A hexomino in the magnetic field B = 3

■ · ·
■ ■ ■
■ ■ ·

These unit squares have the origin at the picture's lower left corner. Bound the lowest eigenvalue λ₁ of the continuum (−i∇ − A)², with curl A = B and hard walls.

Bounds, including that on |A|, are rounded outwards (lower ones down, upper ones up). Percentages come from the printed bounds.

The flux is 3×6/2π = 2.86 quanta. Take A = B(−0.6y + 0.9, 0.4x − 0.4).

hull corner | A/B | squared
(0, 3) | (−0.9, −0.4) | 0.97
(0, 0) | (0.9, −0.4) | 0.97
(2, 0) | (0.9, 0.4) | 0.97
(3, 1) | (0.3, 0.8) | 0.73
(3, 2) | (−0.3, 0.8) | 0.73
(1, 3) | (−0.9, 0) | 0.81

So |A| ≤ 0.985B, and by the triangle inequality no √λₙ moves faster than 0.985 per unit of B. If the bound so carried for level n exceeds Ritz value n − 1, Lehmann–Goerisch restores tight lower bounds below n. Each step thus spends at least one level. At B = 0, where Lehmann–Goerisch starts the chain from Liu's bound on a higher level, 4.4913 ≤ λ₁ ≤ 4.4916. Each row carries one bound to the next field, checks it against the Ritz value below it, and encloses λ₁ there.

at the old B | new B | carried bound | Ritz | λ₁
λ₂₀ ≥ 56.05 | 0.44 | (√56.05 − 0.4334)² ≥ 49.74 | λ₁₉ ≤ 49.50 | 4.504 to 4.506
λ₁₈ ≥ 48.92 | 0.58 | (√48.92 − 0.1379)² ≥ 47.00 | λ₁₇ ≤ 46.69 | 4.514 to 4.516
λ₁₇ ≥ 46.33 | 0.64 | (√46.33 − 0.0591)² ≥ 45.52 | λ₁₆ ≤ 45.15 | 4.519 to 4.521
λ₁₆ ≥ 44.99 | 0.72 | (√44.99 − 0.0788)² ≥ 43.93 | λ₁₅ ≤ 43.71 | 4.527 to 4.528
λ₁₅ ≥ 43.44 | 0.84 | (√43.44 − 0.1182)² ≥ 41.89 | λ₁₄ ≤ 41.42 | 4.540 to 4.541
λ₁₄ ≥ 41.21 | 0.94 | (√41.21 − 0.0985)² ≥ 39.95 | λ₁₃ ≤ 39.39 | 4.552 to 4.554
λ₁₃ ≥ 39.14 | 1.2 | (√39.14 − 0.2561)² ≥ 36.00 | λ₁₂ ≤ 35.80 | 4.591 to 4.592
λ₁₂ ≥ 35.44 | 1.26 | (√35.44 − 0.0591)² ≥ 34.73 | λ₁₁ ≤ 34.52 | 4.601 to 4.603
λ₁₁ ≥ 34.35 | 1.64 | (√34.35 − 0.3743)² ≥ 30.10 | λ₁₀ ≤ 29.84 | 4.678 to 4.679
λ₁₀ ≥ 29.79 | 1.92 | (√29.79 − 0.2758)² ≥ 26.85 | λ₉ ≤ 26.66 | 4.746 to 4.748
λ₉ ≥ 26.50 | 2.02 | (√26.50 − 0.0985)² ≥ 25.49 | λ₈ ≤ 25.25 | 4.774 to 4.775
λ₈ ≥ 25.14 | 2.22 | (√25.14 − 0.197)² ≥ 23.20 | λ₇ ≤ 23.10 | 4.832 to 4.833
λ₇ ≥ 22.99 | 2.74 | (√22.99 − 0.5122)² ≥ 18.34 | λ₆ ≤ 18.19 | 5.007 to 5.008
λ₆ ≥ 18.17 | 2.94 | (√18.17 − 0.197)² ≥ 16.52 | λ₅ ≤ 16.43 | 5.083 to 5.085
λ₅ ≥ 16.37 | 3 | (√16.37 − 0.0591)² ≥ 15.89 | λ₄ ≤ 14.38 | 5.10786 to 5.10822

After 15 steps with 1121 quintic functions (3.1 s), 5.10786 ≤ λ₁ ≤ 5.10822, a width of 0.058% of the magnetic shift, which is about 5.10822 − 4.4913 = 0.61692. Also 8.880 ≤ λ₂ ≤ 8.882 and 11.86 ≤ λ₃ ≤ 11.88. The Landau bound λ₁ ≥ B reaches 59% of λ₁, and the diamagnetic bound, which is the field-free 4.4913, reaches 88%. Uncertified, the field-free state has the position covariance C ≈ [0.160, −0.002; −0.002, 0.154], so its shift B² det C/tr C ≈ 0.706 in the best linear gauge is 1.14 times the true one.